Two bosons on a ring with a well

Two bosons (ħ = m = 1) move in the continuum on a ring of circumference 8, with −4 ≤ x ≤ 4, in the potential v(x) = −2χ[−0.5, 0.5], where χ is 1 on its interval and 0 elsewhere. They have the softened dipolar repulsion w(r) = 0.5/(r² + 0.5625)^(3/2) along the chord r = (8/π)|sin(πΔx/8)|. E is the lowest level without flux. What does a flux Φ of half a quantum do?

Bounds, including those on w and one-particle levels, are rounded outwards (lower ones down, upper ones up). Tabulated gaps come from the printed numbers.

The lowest one-particle levels are:
Φ | orbital | free wavenumber | energy to first order in v | certified at least
0 | 1 | 0 | 0 − 0.250 | −0.908
0 | 2, 3 | ±(1/4)π | 0.308 − 0.250 ± 0.225 | 0.119, 0.272
0 | 4, 5 | ±(1/2)π | 1.234 − 0.250 ± 0.159 | 0.987, 1.113
0 | 6, 7 | ±(3/4)π | 2.776 − 0.250 ± 0.075 | 2.548, 2.568
½ | 1, 2 | ±(1/8)π | 0.077 − 0.250 ± 0.244 | −0.908, 0.067
Dropping w gives E ≥ −2 × 0.908 = −1.816, and w ≥ w(8/π) ≥ 0.026 raises that to −1.790.

A preliminary trial state gives E ≤ −1.2. Bazley's inequality w ≥ P[P(w + c)⁻¹P]⁻¹P − c holds for any projection P and shift c > 0. If P keeps the orbital products with energy under the cutoff −1.2 + c, all others stay at or above −1.2, and a finite matrix gives the bound. For the orbitals (1,1) alone, ⟨w⟩ ≈ 0.666 would become 1/1.249 − 0.3 ≈ 0.501 at c = 0.3. The cutoff −0.9 keeps one state and gives −1.315. The best trial state's main configurations in the first eight orbitals have these uncertified weights.
orbitals | energy | in that matrix's lowest state | in the best trial state
(1,1) | −2 × 0.908 = −1.816 | 1.0000 | 0.9516
(1,2) | −0.908 + 0.119 = −0.789 | left out | 0.0346
(1,4) | −0.908 + 0.987 = 0.079 | left out | 0.0087
(3,3) | 2 × 0.272 = 0.544 | left out | 0.0011
(3,5) | 0.272 + 1.113 = 1.385 | left out | 0.0011
(1,6) | −0.908 + 2.548 = 1.640 | left out | 0.0010
(5,5) | 2 × 1.113 = 2.226 | left out | 0.0005
all others | – | under 0.0005 | 0.0014

Rayleigh–Ritz gives upper bounds, and gaps are relative to w's effect, 0.613.
c | cutoff | states | lower | upper | gap | time
0.3 | −0.9 | 1 | −1.32 | −1.14 | 29% | 30 ms
1 | −0.2 | 3 | −1.243 | −1.171 | 12% | 40 ms
3 | 1.8 | 14 | −1.211 | −1.194 | 2.8% | 40 ms
10 | 8.8 | 52 | −1.2037 | −1.2023 | 0.23% | 50 ms
30 | 28.8 | 153 | −1.20334 | −1.20310 | 0.039% | 80 ms
So −1.20334 ≤ E ≤ −1.20310. Even without w, the enclosures of the orbital energies would leave a gap of 0.00022. The trial state has ⟨w⟩ ≈ 0.541 and largest natural occupations 1.990, 0.006, 0.004, under 0.001.

The same method encloses the other state.
state | bound without w | main orbitals and weight | lower | upper | minus E
lowest level at Φ = ½ | −1.816 | (1,1), 97% | −1.19764 | −1.19740 | [0.00546, 0.00594]
The flux raises the ground state by between 0.00546 and 0.00594.

Other repulsions give:
w | ground state at Φ = 0 | at Φ = ½ | shift
0.05/(r² + 0.5625)^(3/2) | [−1.74923, −1.74899] | [−1.74874, −1.74850] | [0.00025, 0.00073]
0.125/(r² + 0.5625)^(3/2) | [−1.65165, −1.65142] | [−1.65093, −1.65070] | [0.00049, 0.00095]
0.25/(r² + 0.5625)^(3/2) | [−1.49412, −1.49389] | [−1.49273, −1.49249] | [0.00116, 0.00163]
0.75/(r² + 0.5625)^(3/2) | [−0.96373, −0.96351] | [−0.93907, −0.93883] | [0.02444, 0.02490]